Temple and Schur bounds for Fe₄ as a sulfide-bridged chain

Sites 1, 4 are Fe³⁺ (s = 5/2); sites 2, 3 are Fe²⁺ (s = 2). H = Σ J Sᵢ·Sⱼ over 3 bonds (model values, cm⁻¹):
J = 100 on 3–4
J = 90 on 1–2
J = 40 on 2–3
Bound E(S), the lowest energy of total spin S, and find the ground state's spin.

Bounds are rounded outwards (lower ones down, upper ones up), and the squared elements w and the terms of Schur's sum are rounded up. Errors and differences come from the printed numbers.

With S(…) summing spins, H is H₀ = 90 S₁·S₂ + 100 S₃·S₄ plus V = 40 S₂·S₃. If S(1,2) and S(3,4) have spins a and b, H₀ has Kambe's levels ε = 45 a(a+1) + 50 b(b+1) − 1401.25. Also 40 S₂·S₃ ≥ −40×2×(2 + 1) = −240.

By Weyl, a sector's nth level is at least its nth ε − 240; ρ is this bound for n = 2. Its first Kambe state has ⟨H⟩ = η ≥ E, where each bond of V adds J × projection factors × the dot product of the groups it joins. V's squared elements w to other states follow from 6j symbols, and only nonzero ones are listed. Temple gives E ≥ η − Σw/(ρ − η) if η < ρ. The Schur complement gives E ≥ L if L < ρ and Σ w/(ε − 240 − L) ≤ η − L.

S = 0, 5 multiplets: (a, b) = (1/2, 1/2) at ε = −1330, (3/2, 3/2) at −1045, (5/2, 5/2) at −570, (7/2, 7/2) at 95, …
  η = −1330 + 40×(−4/3)×(−4/3)×(−3/4) = −4150/3, between −1383.34 and −1383.33, and ρ = −1285.
  To (3/2, 3/2) at −1045: w = 40²×98/9 < 17423
  Temple: E ≥ −1383.34 − 17423/98.33 ≥ −1560.6.
  Schur: L = −1475.1 works, as 17423/190.1 ≤ 91.66 ≤ 91.76.

S = 1, 13 multiplets: (a, b) = (1/2, 1/2) at ε = −1330, (3/2, 1/2) at −1195, (1/2, 3/2) at −1180, (3/2, 3/2) at −1045, …
  η = −1330 + 40×(−4/3)×(−4/3)×(1/4) = −11810/9, between −1312.223 and −1312.222, and ρ = −1435.
  To (3/2, 1/2) at −1195: w = 40²×224/81 < 4424.7
  To (1/2, 3/2) at −1180: w = 40²×224/81 < 4424.7
  To (3/2, 3/2) at −1045: w = 40²×490/81 < 9679.1
  Temple fails, as η ≥ ρ.
  Schur: L = −1493.8 works, as 4424.7/58.8 + 4424.7/73.8 + 9679.1/208.8 ≤ 75.25 + 59.956 + 46.356 = 181.562 ≤ 181.577.

S = 2, 18 multiplets: (a, b) = (3/2, 1/2) at ε = −1195, (1/2, 3/2) at −1180, (3/2, 3/2) at −1045, (5/2, 1/2) at −970, …
  η = −1195 + 40×(2/15)×(−4/3)×(3/4) = −3601/3, between −1200.34 and −1200.33, and ρ = −1420.
  To (1/2, 3/2) at −1180: w = 40²×49/9 < 8712
  To (3/2, 3/2) at −1045: w = 40²×28/225 < 199.2
  To (5/2, 1/2) at −970: w = 40²×64/25 = 4096
  To (5/2, 3/2) at −820: w = 40²×98/25 = 6272
  Temple fails, as η ≥ ρ.
  Schur: L = −1458.8 works, as 8712/38.8 + 199.2/173.8 + 4096/248.8 + 6272/398.8 ≤ 224.54 + 1.15 + 16.47 + 15.73 = 257.89 ≤ 258.46. Weyl's −1435 is better.

Diagonalization certifies −1430.902 ≤ E(0) ≤ −1430.901. Errors from that upper end, relative to η − E ≈ −1383.33 + 1430.901 = 47.571, with Schur and Ritz keeping the lowest Kambe states exactly:
  Weyl: ≥ −1570 (292%)
  Temple: ≥ −1560.6 (273%)
  1 state: ≥ −1475.1 (93%), ≤ −1383.33 (100%)
  2 states: ≥ −1431.52 (1.3%), ≤ −1429.0 (4.0%)
  3 states: ≥ −1430.904 (<0.01%), ≤ −1430.888 (0.027%)
Second-order perturbation theory, −1383.33 − 17423/285 ≈ −1444.5, is too low by 29% of η − E.

For other spins Weyl gives E(3) ≥ −1285 from (3/2, 3/2), E(4) ≥ −1060 from (5/2, 3/2), E(5) ≥ −810 from (5/2, 5/2), and no less for the rest. That leaves S = 0, 1 and 2 open. With every sector diagonalized, E(0) ≤ −1430.901 and any other spin has E ≥ −1399.22, so 0 is lowest, by at least 31.681 cm⁻¹.